Three different atoms in a one-dimensional trap

Atoms A, B and C of masses 3, 6 and 1 move on a continuous line, each in a harmonic trap with ħ = ω = 1. Pairs repel by gδ(x − x′), with g(AB) = 0.5, g(AC) = 3 and g(BC) = 1. E is the third level of odd parity of the internal motion, without the centre of mass's ½.

Bounds are rounded outwards (lower ones down, upper ones up). Gaps come from the printed numbers.

In mass-scaled coordinates this is a plane oscillator, where a pair of reduced mass μ makes a δ line of strength γ = g√μ: 0.5√2 = 0.70711 for AB, 3√(3/4) = 2.5981 for AC and 1√(6/7) = 0.92582 for BC. Each ordering fills a wedge of angle φ, with cos²φ = 2 × (3/4)/3² = 1/6 (65.91°) for BAC, cos²φ = 2 × (6/7)/6² = 1/21 (77.40°) for ABC and cos²φ = (3/4) × (6/7)/1² = 9/14 (36.70°) for ACB. Free levels are 2, 2, 4, 4, 4, 4, 6, 6, …, and hard cores on all three pairs give 3 + 180°/77.40° in ABC, so 4 ≤ E ≤ 5.326.

Weinstein weakens each line by letting it act on only n Hermite modes. With G their free resolvent, each negative eigenvalue of 1/γ + G(ε) is a level lifted above ε. One mode for each line lifts this level by less than 0.01.

Rayleigh–Ritz with polynomials in each wedge's polar coordinates gives upper bounds. Gaps are relative to the shift from 4, about 0.296.
n | trial functions | lower | upper | gap | time
1 | hard cores | 4.00 | 5.33 | 449% | 70 ms
2 | 18 | 4.29 | 4.50 | 71% | 80 ms
4 | 60 | 4.29592 | 4.29608 | 0.054% | 0.10 s
8 | 126 | 4.2959441 | 4.2959473 | 0.0011% | 0.15 s
16 | 270 | 4.29594666 | 4.29594715 | 0.00017% | 0.43 s
So 4.29594666 ≤ E ≤ 4.29594715. Eight modes give 4.078 without AB (whose trial ⟨V⟩ is 0.033), 4.090 without AC (whose trial ⟨V⟩ is 0.039) and 4.015 without BC (whose trial ⟨V⟩ is 0.242).

The same methods enclose the other low levels of this symmetry.
level | free | bounds (lower at n = 8) | all cores hard
lowest | 2 | [2.401092, 2.401095] | 1 + 180°/77.40° ≈ 3.326 in ABC
second | 2 | [2.994647, 2.994679] | 1 + 180°/65.91° ≈ 3.731 in BAC
fourth | 4 | [4.355174, 4.355178] | 1 + 360°/77.40° ≈ 5.651 in ABC
fifth | 4 | [4.764260, 4.764272] | 3 + 180°/65.91° ≈ 5.731 in BAC
sixth | 4 | [4.939349, 4.939449] | 1 + 180°/36.70° ≈ 5.905 in ACB

Scaling all couplings:
g(AB), g(AC), g(BC) | lower at n = 16 | upper
0.05, 0.3, 0.1 | 4.0258483 | 4.0258484
0.25, 1.5, 0.5 | 4.1399240 | 4.1399242
1, 6, 2 | 4.5636755 | 4.5636778
5, 30, 10 | 5.105113 | 5.105135